Freezing one spin at a time: a lower bound for an 11-site piece of the triangular lattice in the attractive Hubbard model

The sites, with one orbital each, lie on a triangular grid:

   1
 2   3   4   5
           6   7
     8   9
      10  11

The 15 nearest-neighbour bonds are 1–2–…–7, 8–9–10–11, 1–3, 4–6, 5–7, 6–9, 8–10 and 9–11. The Hamiltonian is H = −t Σ hᵢⱼ + U Σ nᵢ↑nᵢ↓, where hᵢⱼ = Σσ (c†ᵢσ cⱼσ + h.c.) hops along a bond. Here t = 1 and U = −2, so energies are in units of t.

We bound E₀, the lowest energy of this finite lattice model with 10 electrons, from below using only 11×11 matrices.

Bounds are rounded outwards (lower ones down, upper ones up), unless marked “about”. Gaps and percentages come from the printed numbers.

The one-electron levels are −2.985, −2.423, −1.979, −0.195, 0, 0.450, 1 (twice), 1.347, 1.687 and 2.098, so 10 free electrons close a shell below a gap of 0.450. Minimizing the one-body part and the interaction separately gives about −25.16. From above, the best determinant found gives −20.3519 and a Lanczos vector of spin 0 over 213,444 determinants gives E₀ ≤ −20.8673, a correlation energy of 0.5154.

Every multiplet has a state with five electrons of each spin. Write H = H↑ + H↓, where H↑ has the up spins' one-body terms and half of the interaction. The down electrons don't move in H↑ (a Falicov–Kimball model), so its minimum is found by freezing them on five sites, lowering those by 1, and filling the lowest five levels. H↓ has the same minimum. There are 462 patterns, in 245 symmetry classes, and all were bounded in interval arithmetic in <0.01 s. These are the lowest eight and the highest two. A bond is cut if just one of its ends holds a frozen electron.

frozen on | equivalent patterns | bonds cut | moving electrons there | energy ≥
{1, 4, 7, 8, 11} | 2 | 11 | 3.43 | −10.7699
{3, 4, 7, 8, 11} | 1 | 10 | 3.38 | −10.7457
{4, 6, 7, 8, 11} | 1 | 9 | 3.22 | −10.6400
{4, 7, 8, 9, 11} | 1 | 9 | 3.21 | −10.6396
{4, 7, 8, 10, 11} | 1 | 8 | 3.19 | −10.6168
{4, 5, 7, 8, 11} | 1 | 8 | 3.19 | −10.6163
{1, 3, 4, 8, 11} | 2 | 8 | 3.23 | −10.6151
{1, 4, 6, 8, 11} | 2 | 11 | 3.33 | −10.6089
{1, 2, 3, 5, 9} | 1 | 8 | not unique | −9.6959
{1, 2, 3, 5, 10} | 1 | 7 | not unique | −9.6676

With {1, 4, 7, 8, 11} frozen, the filled levels are −3.364, −2.896, −2.404, −1.106 and −1, and the next is 0.226. Before rounding, the filled levels add up to the table's first energy, so E₀ ≥ 2×(−10.7699) = −21.5398. That closes 84% of the distance from −25.16 to the upper bound and leaves 130% of the correlation energy.

Nothing yet makes the frozen and the moving electrons share one density, as the two spins do at Sᶻ = 0 in any multiplet. Adding Σ wᵢ(nᵢ↑ − nᵢ↓) to H↑ and subtracting it from H↓ leaves H unchanged, and keeps the halves mirror images. A moving electron now pays wᵢ and a frozen one −wᵢ. The table gives mean densities per spin and site for the pattern above, each rounded on its own, and tuned values of w, with w₁ = 0.

equivalent sites | frozen | moving | trial state | w
1, 2 | 1/2 | 0.40 | 0.38 | 0
3 | 0 | 0.30 | 0.38 | 0.03
4 | 1 | 0.71 | 0.69 | −0.21
5 | 0 | 0.24 | 0.27 | 0.12
6 | 0 | 0.26 | 0.31 | 0.08
7 | 1 | 0.68 | 0.59 | −0.13
8, 11 | 1 | 0.74 | 0.71 | −0.2
9 | 0 | 0.27 | 0.31 | 0.1
10 | 0 | 0.24 | 0.27 | 0.15

lowest patterns now | bonds cut | filled levels' sum ≥ | Σw over the pattern | energy ≥
{1, 4, 6, 8, 10} | 10 | −10.6407 | −0.18 | −10.4607
{1, 3, 6, 8, 10} | 10 | −10.3994 | 0.06 | −10.4594
{1, 4, 6, 8, 11} | 11 | −10.9870 | −0.53 | −10.4570
{1, 4, 7, 8, 10} | 10 | −10.8468 | −0.39 | −10.4568
{1, 3, 6, 8, 11} | 11 | −10.7463 | −0.29 | −10.4563
{1, 4, 7, 8, 9} | 11 | −10.8962 | −0.44 | −10.4562

So E₀ ≥ 2×(−10.4607) = −20.9214, and the gap shrinks by 92%, to 10% of the correlation energy. For other U and electron numbers N the same steps give:

U | N | a lowest pattern at w = 0 | bonds cut | E₀ ≥ | with tuned w | E₀ ≤ (determinant)
−4 | 10 | {1, 4, 7, 8, 11} | 11 | −28.840 | −28.042 | −26.292
0.5 | 10 | {1, 5, 6, 9, 10} | 10 | −14.366 | −13.977 | −13.918
2 | 10 | {1, 5, 6, 9, 10} | 10 | −12.278 | −11.567 | −10.505
4 | 10 | {1, 5, 6, 9, 10} | 10 | −10.126 | −9.560 | −7.342
8 | 10 | {1, 3, 5, 8, 11} | 10 | −7.583 | −7.320 | −4.725
16 | 10 | {1, 2, 4, 7, 10} | 10 | −5.918 | −5.552 | −3.237
−2 | 4 | {6, 9} | 6 | −12.229 | −12.022 | −11.759
−2 | 6 | {3, 6, 9} | 9 | −17.195 | −16.917 | −16.514
−2 | 8 | {1, 4, 7, 9} | 11 | −19.470 | −19.263 | −18.544
−2 | 12 | {4, 6, 7, 8, 9, 11} | 7 | −22.499 | −22.075 | −21.302
−2 | 14 | {1, 2, 4, 6, 7, 8, 11} | 11 | −23.091 | −22.746 | −21.939
−2 | 16 | {1, 2, 3, 5, 6, 7, 8, 11} | 8 | −23.504 | −23.177 | −22.585